Casimir bounds for Mn₅Ni₂ as a pentagonal bipyramid

Sites 1…5 are Mn²⁺ (s = 5/2); sites 6, 7 are Ni²⁺ (s = 1). H = Σ J Sᵢ·Sⱼ over 15 bonds (model values, cm⁻¹):
J = 12 on 1–6, 1–7, 2–6, 2–7, 3–6, 3–7, 4–6, 4–7, 5–6, 5–7
J = 1 on 1–2, 1–5, 2–3, 3–4, 4–5
Bound E₀, the lowest of its 69,984 energies, by splitting H into solvable pieces.

Bounds are rounded outwards (lower ones down, upper ones up). Gaps come from the printed bounds.

If H is a sum of pieces, E₀ is at least the sum of their lowest eigenvalues. S(A) sums the spins on the sites A, so S(A)² = Σ s(s+1) + 2Σ Sᵢ·Sⱼ. Two such spins of sizes a and b, coupled to c (written a ⊗ b → c), have S(A)·S(B) = [c(c+1) − a(a+1) − b(b+1)]/2. Images are under the 20 symmetries generated by (2 5)(3 4), (6 7) and (1 2 3 4 5).

Minimizing each bond, E₀ ≥ −5×(5/2)×(5/2 + 1) − 10×12×1×(5/2 + 1) = −463.75. That would need S₁·S(2,5,6,7) = −2×8.75 − 2×3.5 = −24.5, below its minimum −20.

A star is a site with some of its neighbours. A linear program shares the couplings among stars:
  11.5 S₆·S(1…5) ≥ −11.5×1×(25/2 + 1) = −155.25; likewise S₇·S(1…5)
  0.5 S₁·S(2,5,6,7) ≥ −0.5×(5/2)×(7 + 1) = −10; likewise S₂·S(1,3,6,7), S₃·S(2,4,6,7), S₄·S(3,5,6,7) and S₅·S(1,4,6,7)
Pairs in several pieces get their full J: 2×0.5 = 1 on 1–2; 11.5 + 0.5 = 12 on 1–6 (and pairs equivalent by symmetry). So E₀ ≥ −2×155.25 − 5×10 = −360.5. No weights do better: ⟨Sᵢ·Sⱼ⟩ = −7.3 on 1–2, 1–5, 2–3, 3–4, 4–5; −2.7 on 1–6, 1–7, 2–6, 2–7, 3–6, 3–7, 4–6, 4–7, 5–6, 5–7 obeys all such inequalities at this energy. But it makes S(1,2,6)² = 19.5 + 2×(−7.3 − 2×2.7) = −5.9, below its minimum 0.

Adding triangles:
  11 S₆·S(1…5) ≥ −11×1×(25/2 + 1) = −148.5; likewise S₇·S(1…5)
  0.25 S(1,2,6)² ≥ 0 [10 images]
Pairs in several pieces get their full J: 2×0.5 = 1 on 1–2; 11 + 2×0.5 = 12 on 1–6 (and pairs equivalent by symmetry). Subtract the squares' s(s+1) terms, 2.5×2 + 5×8.75 = 48.75. So E₀ ≥ −2×148.5 − 48.75 = −345.75. Bicliques such as S(6,7)·S(1…5) gain nothing.

S(A)², S(B)² and S(A)·S(B) commute, so mixed pieces are solvable too, bonded or not:
  12 S₆·S(1…5) + 0.25 S(1…5)² is least at 1 ⊗ 25/2 → 23/2: 12×(−13.5) + 0.25×168.75 = −119.8125 [2 images]
  −S₁·S₃ ≥ −(5/2)×(5/2) = −6.25; likewise S₁·S₄, S₂·S₄, S₂·S₅ and S₃·S₅
Pairs in several pieces get their full J: 2×0.5 = 1 on 1–2; 2×0.5 − 1 = 0 on 1–3 (and pairs equivalent by symmetry). Subtract the squares' s(s+1) terms, 2.5×8.75 = 21.875. So E₀ ≥ −2×119.8125 − 5×6.25 − 21.875 = −292.75.

Any state's mean energy bounds E₀ from above. A collinear state with 6, 7 down frustrates 1–2, 1–5, 2–3, 3–4, 4–5 and gives −10×30 + 5×6.25 = −268.75. In a coupled state Sᵢ acts as gᵢS(A) (projection theorem), with g = 1 at first. Joining A to B adds the energy K times the product S(A)·S(B), where K = Σ J gᵢgⱼ over the bonds between them:
  Align S(1…5) to 25/2: g = 1/5, inner bonds 5×1×6.25 = 31.25.
  Align S(6,7) to 2: g = 1/2.
  S(1…5) with S(6,7), 25/2 ⊗ 2 → 21/2: product (120.75 − 168.75 − 6)/2 = −27, K = 10×12×(1/5)×(1/2) = 12, energy −324.
So E₀ ≤ 31.25 − 324 = −292.75, with S = 21/2.

method | certified E₀ | relative gap to −292.75
15 bonds | ≥ −463.75 | 58%
+ 107 stars | ≥ −360.50 | 23%
+ 10 triangles | ≥ −345.75 | 18%
+ 41 bicliques | ≥ −345.75 | 18%
7 pieces as above | ≥ −292.75 | 0
SDP, ⟨O†O⟩ ≥ 0 for O linear in the spins (4 moments, <0.1 s) | ≥ −458.25 | 57%
SDP, O quadratic (29 moments, <0.1 s) | ≥ −292.751 | <0.001%
collinear | ≤ −268.75 | 8.2%
coupled | ≤ −292.75 | 0

The bounds meet: E₀ = −292.75 cm⁻¹ exactly, and the coupled state minimizes every piece of the last split at once.